O(6) quantum rotors on the Laves graph

Each site of the infinite Laves graph (the cubic (10,3)-a net) has a unit vector n with 6 components, whose squared angular momentum L² has levels l(l + 4). A site has 3 neighbours.
H = ½ Σ L_i² − 6 Σ_⟨ij⟩ n_i·n_j.
Bound the ground-state energy per site, e.

Bounds are rounded outwards (lower ones down, upper ones up). Gaps come from the printed bounds.

Write the coupling as −9n·γn, where the matrix γ has 1/3 on bonds. Then −1 ≤ γ ≤ 1, and dropping L² gives e ≥ −9. Next give each bond the share |γ_ij| of its ends' kinetic energy. Its ground state is rotation invariant, and there it is |γ_ij| times the pendulum L² − 18 cos θ, with cos θ = n_i·n_j, which is tridiagonal on the zonal harmonics C_l, since cos θ C_l = ((l + 4)C_(l+1) + l C_(l−1))/(2l + 4). Its off-diagonal entries are negative, so putting any positive numbers in place of the C_l bounds it by the least ratio of a row's value to its C_l. Successive ratios C_l/C_(l−1) = 0.386, 0.279, 0.209, 0.162, 0.16, 1, 1, … give at least −6.96. The shares add up to ½ per site, so e ≥ −3.480.

Completing a square gives L_i² ≥ div F_i − F_i² for any tangent field F_i. For a matrix B = b(γ), let F_i be the part of (Bn)_i tangent to the sphere, and s = n_i·(Bn)_i. Then L_i² ≥ 5(B_ii − s) + s² − (Bn)_i², and s² − 5s ≥ −25/4. What is left of H is a quadratic form in unit vectors, which its extreme eigenvalue bounds, so
e ≥ (5/2) tr b − 25/8 − ½ max(b² + 18γ),
with the trace taken per site and the maximum over −1 ≤ γ ≤ 1. Closed walks give tr γ² = 3/3² = 1/3, tr γ⁴ = 15/3⁴ and tr γ⁶ = 87/3⁶, while tr γ = tr γ³ = tr γ⁵ = 0.
b = 3.88 − 2.32γ has tr b = 3.88 and b² + 18γ = 15.0544 − 0.0032γ + 5.3824γ² ≤ 20.44, so e ≥ −3.645.
b = 4.3 − 2.4γ − 0.9γ² has tr b = 4 and b² + 18γ = 18.49 − 2.64γ − 1.98γ² + 4.32γ³ + 0.81γ⁴ ≤ 19.001, so e ≥ −2.626.
b = 4.31 − 2.09γ − 0.91γ² − 0.55γ³ has tr b ≈ 4.00667 and b² + 18γ = 18.5761 − 0.0158γ − 3.4761γ² − 0.9372γ³ + 3.1271γ⁴ + 1.001γ⁵ + 0.3025γ⁶ ≤ 18.578, so e ≥ −2.398.
The spherical model's b = √(18 − 18γ) has tr b ≥ 4.0127 by Gauss quadrature, so e ≥ −2.094, which is the spin-wave energy less 25/8.

From above, independent rotors with |ψ|² = exp(κ cos θ) have ⟨cos θ⟩ = m(κ) = I₃(κ)/I₂(κ) and energy (5/8)κm − 9m². At κ = 5.7, m = 0.6296 and e ≤ −1.324. The bound from a Jastrow state, |ψ|² = exp(−0.28 × potential energy), is only −1.155. Let |ψ|² be the distribution of the directions of Gaussian vectors, each component with covariance R = (18 + 0.54 − 18γ)^(−1/2), plus 0.063 in every entry. Their correlation ρ ≥ 0.3714624 across bonds gives ⟨n_i·n_j⟩ = (75π/256)ρ ₂F₁(½, ½; 4; ρ²) ≥ 0.3449343. The kinetic energy is ⅛ of the Fisher information under rotations, which forgetting the lengths can't raise. So it is at most (15/4)(R_ii (R⁻¹)_ii − 1) ≤ 1.592406, and e ≤ 1.592406 − 9 × 0.3449343 ≤ −1.512.

The table collects the lower bounds, by the degree of b. Gaps to −1.512 are relative to the best trial state's |e|, 1.512.
method | e ≥ | gap | seconds
single bonds | −3.480 | 130% | –
degree 1 | −3.645 | 141% | 0.005
degree 2 | −2.626 | 74% | 0.009
degree 3 | −2.398 | 59% | 0.01
degree 5 | −2.197 | 45% | 0.02
degree 8 | −2.118 | 40% | 0.09
square root | −2.094 | 38% | 0.09
So −2.094 ≤ e ≤ −1.512. Second-order perturbation theory gives −(3/2 × 36)/30 ≈ −1.800, which isn't excluded. Spin waves give −9 + 5/2 × 4.013 ≈ 1.03, above a trial state.

With the coupling scaled, and the better lower bound's gap relative to the size of the upper bound:
factor | e ≥ (bonds) | e ≥ (square root) | e ≤ | state | gap
1/8 | −0.0832 | −0.0337 | −0.0276 | Jastrow | 22%
1/4 | −0.3198 | −0.1341 | −0.1059 | Jastrow | 27%
1/2 | −1.131 | −0.527 | −0.376 | Gaussian | 40%
2 | −9.40 | −6.94 | −5.88 | product | 18%
4 | −23.04 | −19.07 | −17.64 | product | 8.1%
16 | −116.07 | −107.00 | −104.40 | product | 2.5%